A lower bound worked in full for the mercaptomethyl radical (H₂CSH) with C–S at 2.5 Å, (3e, 3o)

The model geometry is C1, with these bond lengths in Å: C–S 1.72; C–H1 1.08; C–H2 1.08; S–H3 1.35. Angles: H1–C–S 122°, H2–C–S 117°, H3–S–C 98°. Dihedrals: H1–C–S–H3 15°, H2–C–S–H3 −177°. From there C–S is set to 2.5 Å, the pieces moving rigidly. H is the Coulomb Hamiltonian of 3 electrons in the 3 natural orbitals of a doublet CASSCF/def2-SVP solution, with 11 inner orbitals kept full.

Orbitals (main atomic weights):
1: σ(C–S); S 3p 54%, C 2p 36%
2: C 2p
3: σ*(C–S); S 3p 45%, C 2p 39%

With E_pq = Σ_σ a†_pσ a_qσ, and leaving out the constant energy of the nuclei and inner orbitals, H = Σ h_pq E_pq + ½ Σ (pq|rs)(E_pq E_rs − δ_qr E_ps). The integrals below, rounded to whole millihartrees (mEh), define this finite model, whose lower bounds say nothing about the continuum. Those not related to them by permutation symmetry are zero.
h₁₁ = −1171, h₂₂ = −1092, h₃₃ = −989, h₁₂ = 18, h₁₃ = 159, h₂₃ = −6
(11|11) = 414, (22|22) = 561, (33|33) = 437, (11|22) = 354, (11|33) = 416, (22|33) = 385
(12|12) = 22, (13|13) = 150, (23|23) = 26
(11|12) = −2, (11|13) = −29, (11|23) = 4, (12|13) = 6, (12|22) = −14, (12|23) = −22, (12|33) = −1, (13|22) = −149, (13|23) = 6, (13|33) = −46, (22|23) = −1, (23|33) = 1

Enclose its lowest doublet energy E by a trial state and a certificate short enough to check.

Energy bounds are rounded outwards (lower ones down, upper ones up), and floors on eigenvalues and the certificate's constant are rounded down. Gaps come from the printed energies.

The determinant Φ with occupations |210⟩ has E₀ = 2h₁₁ + h₂₂ + (11|11) + 2(11|22) − (12|12) = −2334. These orthogonal functions have its spin:
E₃₁²Φ/2, with coupling to Φ (13|13) = 150, lies −2h₁₁ + 2h₃₃ − (11|11) + (33|33) − 2(11|22) + 2(22|33) + (12|12) − (23|23) = 445 above it
E₂₁E₃₂Φ, with squared norm 2 and coupling to Φ −h₁₃ − (11|13) + 2(12|23) − (13|22) = −25
On Φ and these, H − E₀ has the lower triangle [0; 150, 445; −25, 58, 342]. The coefficients 1, −0.31, 0.1 give E ≤ −2334 − 55.4115/1.1161 ≤ −2383.64. Full CI, which is numerically exact, gives E ≤ −2387.084, so the correlation energy E₀ − E is 53.084 mEh.

On 3 electrons, H is a sum over pairs of K = (h + h′)/2 + v, where h and h′ act on the pair's two electrons and v is their repulsion. A doublet has on average 1.5 singlet and 1.5 triplet pairs. Each costs at least K's lowest eigenvalue for its spin (the D condition). The normalized pair 11 has 2×(−1171)/2 + 414 = −757.0, and 12 has (−1171 − 1092)/2 + 354 ± 22. Here are K's blocks, as rounded lower triangles, each with a floor on its eigenvalues that was proved by exact elimination.
Singlet 11, 12, 13, 22, 23, 33: [−757.0; 9.9, −755.5; 71.4, 7.0, −514.0; 22.0, −7.1, −31.1, −531.0; 8.5, −91.5, 14.0, −5.7, −629.5; 150.0, 8.5, 47.4, 26.0, −2.8, −552.0] ≥ −843.5
Triplet 12, 13, 23: [−799.5; −5.0, −814.0; 47.5, 2.0, −681.5] ≥ −820.7
So E ≥ −1.5×843.5 − 1.5×820.7 = −2496.3, a gap of 206% of the correlation energy.

Holes give the Q condition. The full shell has the Fock elements F₁₁ = −1171 + 414 + 2×354 − 22 + 2×416 − 150 = 611, F₂₂ = −1092 + 561 + 2×354 − 22 + 2×385 − 26 = 899, F₃₃ = −989 + 437 + 2×416 − 150 + 2×385 − 26 = 874, F₁₂ = −6, F₁₃ = −192 and F₂₃ = −4, and the energy tr(h + F) = −868. Its 3 holes have −F for h and the same repulsion, and form 1.5 singlet and 1.5 triplet pairs.
Singlet 11, 12, 13, 22, 23, 33: [−197.0; 1.4, −379.0; 94.8, 12.0, −176.5; 22.0, −15.6, −31.1, −338.0; 8.5, −75.0, 8.0, 1.4, −475.5; 150.0, 8.5, 70.7, 26.0, 4.2, −437.0] ≥ −519.1
Triplet 12, 13, 23: [−423.0; 0, −476.5; 31.0, −4.0, −527.5] ≥ −536.3
So E ≥ −868 − 1.5×519.1 − 1.5×536.3 = −2451.1, a gap of 121%.

Subtracting squares first does better. Let γ_pq = ⟨E_pq⟩ and Γ_pq,rs = Σ_στ ⟨a†_pσ a†_qτ a_sτ a_rσ⟩ = Γ_qp,sr = Γ_rs,pq in a real state, so that ⟨H⟩ = Σ h_pq γ_pq + ½ Σ (pr|qs) Γ_pq,rs. ‖B‖² is ⟨B†B⟩ summed over any spin components, P†_pq = a†_p↑a†_q↓ + a†_q↑a†_p↓ (one term if p = q), and σ_pq = a†_p σ a_q with Pauli's matrices.
s₁ = ‖P†₁₃ + 0.84P†₁₁ + 0.28P†₃₃ + 0.08P†₁₂‖² = 2.7968 − 1.712γ₁₁ − 0.0064γ₂₂ − 1.0784γ₃₃ − 0.1344γ₁₂ − 2.24γ₁₃ − 0.16γ₂₃ + 0.3528Γ₁₁,₁₁ + 0.0064Γ₁₂,₁₂ + 0.0064Γ₁₂,₂₁ + Γ₁₃,₁₃ + Γ₁₃,₃₁ + 0.0392Γ₃₃,₃₃ + 0.1344Γ₁₁,₁₂ + 1.68Γ₁₁,₁₃ + 0.2352Γ₁₁,₃₃ + 0.16Γ₁₂,₁₃ + 0.16Γ₁₂,₃₁ + 0.0448Γ₁₂,₃₃ + 0.56Γ₁₃,₃₃
s₂ = ‖σ₁₃ − 0.31σ₃₁ + 0.15σ₂₂‖² = 0.2883γ₁₁ + 0.0675γ₂₂ + 3γ₃₃ − 2.1922Γ₁₃,₁₃ − 1.0961Γ₁₃,₃₁ − 0.0675Γ₂₂,₂₂ + 1.86Γ₁₁,₃₃ − 0.414Γ₁₂,₂₃ − 0.207Γ₁₂,₃₂
s₃ = ‖P†₂₂ + 0.21P†₁₁ − 0.19P†₁₂ + 0.09P†₂₃‖² = 1.1325 − 0.0802γ₁₁ − 1.0442γ₂₂ − 0.0081γ₃₃ + 0.4598γ₁₂ + 0.0342γ₁₃ − 0.18γ₂₃ + 0.02205Γ₁₁,₁₁ + 0.0361Γ₁₂,₁₂ + 0.0361Γ₁₂,₂₁ + 0.5Γ₂₂,₂₂ + 0.0081Γ₂₃,₂₃ + 0.0081Γ₂₃,₃₂ − 0.0798Γ₁₁,₁₂ + 0.21Γ₁₁,₂₂ + 0.0378Γ₁₁,₂₃ − 0.38Γ₁₂,₂₂ − 0.0342Γ₁₂,₂₃ − 0.0342Γ₁₂,₃₂ + 0.18Γ₂₂,₂₃
s₄ = ‖P†₁₁ − 0.96P†₁₃ + 0.35P†₃₃ + 0.23P†₁₂‖² = 3.0715 − 1.9745γ₁₁ − 0.0529γ₂₂ − 1.0441γ₃₃ − 0.46γ₁₂ + 2.592γ₁₃ + 0.4416γ₂₃ + 0.5Γ₁₁,₁₁ + 0.0529Γ₁₂,₁₂ + 0.0529Γ₁₂,₂₁ + 0.9216Γ₁₃,₁₃ + 0.9216Γ₁₃,₃₁ + 0.06125Γ₃₃,₃₃ + 0.46Γ₁₁,₁₂ − 1.92Γ₁₁,₁₃ + 0.35Γ₁₁,₃₃ − 0.4416Γ₁₂,₁₃ − 0.4416Γ₁₂,₃₁ + 0.161Γ₁₂,₃₃ − 0.672Γ₁₃,₃₃
s₅ = ‖P†₁₂ − 0.4P†₂₃ − 0.34P†₁₁ + 0.3P†₂₂‖² = 2.5256 − 1.1156γ₁₁ − 1.25γ₂₂ − 0.16γ₃₃ + 0.08γ₁₂ + 0.8γ₁₃ + 0.24γ₂₃ + 0.0578Γ₁₁,₁₁ + Γ₁₂,₁₂ + Γ₁₂,₂₁ + 0.045Γ₂₂,₂₂ + 0.16Γ₂₃,₂₃ + 0.16Γ₂₃,₃₂ − 0.68Γ₁₁,₁₂ − 0.102Γ₁₁,₂₂ + 0.272Γ₁₁,₂₃ + 0.6Γ₁₂,₂₂ − 0.8Γ₁₂,₂₃ − 0.8Γ₁₂,₃₂ − 0.24Γ₂₂,₂₃

In ⟨H⟩ − 117.1s₁ − 49.1s₂ − 55.1s₃ − 16.7s₄ − 8s₅, these coefficients change:
constant: −2.7968×117.1 − 1.1325×55.1 − 3.0715×16.7 − 2.5256×8 ≥ −461.41
γ₁₁: −1171 + 1.712×117.1 − 0.2883×49.1 + 0.0802×55.1 + 1.9745×16.7 + 1.1156×8 ≈ −938.36
γ₂₂: −1092 + 0.0064×117.1 − 0.0675×49.1 + 1.0442×55.1 + 0.0529×16.7 + 1.25×8 ≈ −1026.15
γ₃₃: −989 + 1.0784×117.1 − 3×49.1 + 0.0081×55.1 + 1.0441×16.7 + 0.16×8 ≈ −990.86
γ₁₂: 36 + 0.1344×117.1 − 0.4598×55.1 + 0.46×16.7 − 0.08×8 ≈ 33.45
γ₁₃: 318 + 2.24×117.1 − 0.0342×55.1 − 2.592×16.7 − 0.8×8 ≈ 528.73
γ₂₃: −12 + 0.16×117.1 + 0.18×55.1 − 0.4416×16.7 − 0.24×8 ≈ 7.36
Γ₁₁,₁₁: 207 − 0.3528×117.1 − 0.02205×55.1 − 0.5×16.7 − 0.0578×8 ≈ 155.66
Γ₁₂,₁₂: 354 − 0.0064×117.1 − 0.0361×55.1 − 0.0529×16.7 − 8 ≈ 342.38
Γ₁₂,₂₁: 22 − 0.0064×117.1 − 0.0361×55.1 − 0.0529×16.7 − 8 ≈ 10.38
Γ₁₃,₁₃: 416 − 117.1 + 2.1922×49.1 − 0.9216×16.7 ≈ 391.15
Γ₁₃,₃₁: 150 − 117.1 + 1.0961×49.1 − 0.9216×16.7 ≈ 71.33
Γ₂₂,₂₂: 280.5 + 0.0675×49.1 − 0.5×55.1 − 0.045×8 ≈ 255.9
Γ₂₃,₂₃: 385 − 0.0081×55.1 − 0.16×8 ≈ 383.27
Γ₂₃,₃₂: 26 − 0.0081×55.1 − 0.16×8 ≈ 24.27
Γ₃₃,₃₃: 218.5 − 0.0392×117.1 − 0.06125×16.7 ≈ 212.89
Γ₁₁,₁₂: −4 − 0.1344×117.1 + 0.0798×55.1 − 0.46×16.7 + 0.68×8 ≈ −17.58
Γ₁₁,₁₃: −58 − 1.68×117.1 + 1.92×16.7 ≈ −222.66
Γ₁₁,₂₂: 22 − 0.21×55.1 + 0.102×8 ≈ 11.25
Γ₁₁,₂₃: 12 − 0.0378×55.1 − 0.272×8 ≈ 7.74
Γ₁₁,₃₃: 150 − 0.2352×117.1 − 1.86×49.1 − 0.35×16.7 ≈ 25.29
Γ₁₂,₁₃: 8 − 0.16×117.1 + 0.4416×16.7 ≈ −3.36
Γ₁₂,₂₂: −28 + 0.38×55.1 − 0.6×8 ≈ −11.86
Γ₁₂,₂₃: −44 + 0.414×49.1 + 0.0342×55.1 + 0.8×8 ≈ −15.39
Γ₁₂,₃₁: 12 − 0.16×117.1 + 0.4416×16.7 ≈ 0.64
Γ₁₂,₃₂: −298 + 0.207×49.1 + 0.0342×55.1 + 0.8×8 ≈ −279.55
Γ₁₂,₃₃: 12 − 0.0448×117.1 − 0.161×16.7 ≈ 4.07
Γ₁₃,₃₃: −92 − 0.56×117.1 + 0.672×16.7 ≈ −146.35
Γ₂₂,₂₃: −2 − 0.18×55.1 + 0.24×8 ≈ −10
Sharing each, unrounded, among its equal moments gives new integrals, and a new K.
Singlet 11, 12, 13, 22, 23, 33: [−627.04; −0.61, −629.50; 29.49, 0.48, −502.14; 11.25, 3.44, −31.11, −514.34; 5.47, −15.29, 13.36, −4.47, −600.95; 25.29, 2.87, 83.45, 26.00, 4.02, −565.08] ≥ −636.61
Triplet 12, 13, 23: [−650.25; −0.16, −644.79; −0.10, 1.36, −649.50] ≥ −650.27
So E ≥ −461.41 − 1.5×636.61 − 1.5×650.27 = −2391.73, a gap of 8.8%, and with the short trial state −2391.73 ≤ E ≤ −2383.64.

What each square buys, with the weights optimized afresh each time:
square | E ≥ with those up to it | E ≥ with all but it
s₁ | −2428.9 | −2492.2
s₂ | −2405.0 | −2412.4
s₃ | −2398.5 | −2404.6
s₄ | −2395.8 | −2398.1
s₅ | −2391.6 | −2395.8

A semidefinite program over all squares of aa, a†a† and a†a (DQG) certifies −2390.06 (a gap of 5.6%, in 0.03 s). Adding T1 and T2′, the sums of two squares of cubic operators whose three-electron terms cancel, gives −2387.085 (exact but for rounding).